Four electrons in a double well, in one dimension

Four electrons (ħ = m = 1) move in the continuum on the whole line, in the potential v(x) = −6 exp(−(x + 1.5)²) − 5 exp(−(x − 1.5)²). They have the softened Coulomb repulsion w(r) = 1/√(r² + 0.0625). E is the lowest singlet.

Bounds, including those on v and orbital energies, are rounded outwards (lower ones down, upper ones up). Gaps come from the printed numbers.

Cutting the line at ±7 with Neumann conditions can only lower E, and v ≥ −0.001 outside. With one, two, three or four electrons out there, their repulsion dropped and the rest bounded as below, the energy is at least −9.814 − 0.001 = −9.815, −7.735 − 2 × 0.001 = −7.737, −4.465 − 3 × 0.001 = −4.468 or −4 × 0.001 = −0.004. So a lower bound for |x| < 7 holds on the whole line, up to −9.815.

Inside the cuts, orbitals 1 to 8 have energies of at least −4.465, −3.619, −1.898, −1.273, −0.237, 0.035, 0.092, 0.328. Dropping w gives E ≥ −2 × 4.465 − 2 × 3.619 = −16.168.

A preliminary trial state gives E ≤ −10.59. Bazley's inequality w ≥ P[P(w + c)⁻¹P]⁻¹P − c holds for any projection P and shift c > 0. If P keeps the orbital products with energy under the cutoff −10.59 + 6c, all others stay at or above −10.59, and a finite matrix gives the bound. Projected singly, the pairs in the orbitals (1,1,2,2), even or odd under exchange, would trade means for harmonic means:
pair | number | ⟨w⟩ | 1/⟨1/(w + 0.2)⟩ − 0.2
(1,1) even | 1 | 2.247 | 1.783
(1,2) odd | 3 | 0.355 − 0.002 ≈ 0.353 | 0.340
(1,2) even | 1 | 0.355 + 0.002 ≈ 0.357 | 0.341
(2,2) even | 1 | 2.177 | 1.694
First order is about −16.168 + 2.247 + 3 × 0.353 + 0.357 + 2.177 ≈ −10.328. The cutoff −9.39 keeps 57 singlets and gives −10.983. The best trial state's main configurations in the first eight orbitals have these uncertified weights.
orbitals | energy | in that matrix's lowest state | in the best trial state (hard-wall orbitals)
(1,1,2,2) | −2 × 4.465 − 2 × 3.619 = −16.168 | 0.9540 | 0.9198
(1,2,2,5) | −4.465 − 2 × 3.619 − 0.237 = −11.940 | 0.0055 | 0.0103
(1,1,2,5) | −2 × 4.465 − 3.619 − 0.237 = −12.786 | 0.0063 | 0.0097
(1,1,4,4) | −2 × 4.465 − 2 × 1.273 = −11.476 | 0.0048 | 0.0089
(2,2,3,3) | −2 × 3.619 − 2 × 1.898 = −11.034 | 0.0042 | 0.0079
(1,1,2,4) | −2 × 4.465 − 3.619 − 1.273 = −13.822 | 0.0074 | 0.0070
(1,1,2,8) | −2 × 4.465 − 3.619 + 0.328 = −12.221 | 0.0030 | 0.0048
all others | – | 0.0148 | 0.0316

Rayleigh–Ritz with walls at ±7 gives upper bounds, and gaps are relative to w's effect, 5.51.
c | cutoff | Neumann states | lower | upper | gap | time
0.2 | −9.39 | 57 | −10.99 | −10.59 | 7.3% | 0.21 s
0.5 | −7.59 | 151 | −10.88 | −10.62 | 4.7% | 0.30 s
1 | −4.59 | 516 | −10.79 | −10.64 | 2.7% | 0.73 s
1.5 | −1.59 | 1359 | −10.743 | −10.654 | 1.6% | 2.6 s
So −10.743 ≤ E ≤ −10.654. Removing electrons in turn (the least spin is lowest, by Lieb–Mattis) leaves three electrons in [−9.789, −9.748], costing 0.865 to 0.995, then two electrons in [−7.73439, −7.73438], costing 2.01361 to 2.05462, then one electron in [−4.46405, −4.46404], costing 3.27033 to 3.27035.

Other repulsions give:
w | E
0.1/√(r² + 0.0625) | [−15.5886, −15.5838]
0.25/√(r² + 0.0625) | [−14.744, −14.723]
0.5/√(r² + 0.0625) | [−13.373, −13.320]
1.5/√(r² + 0.0625) | [−8.57, −8.17]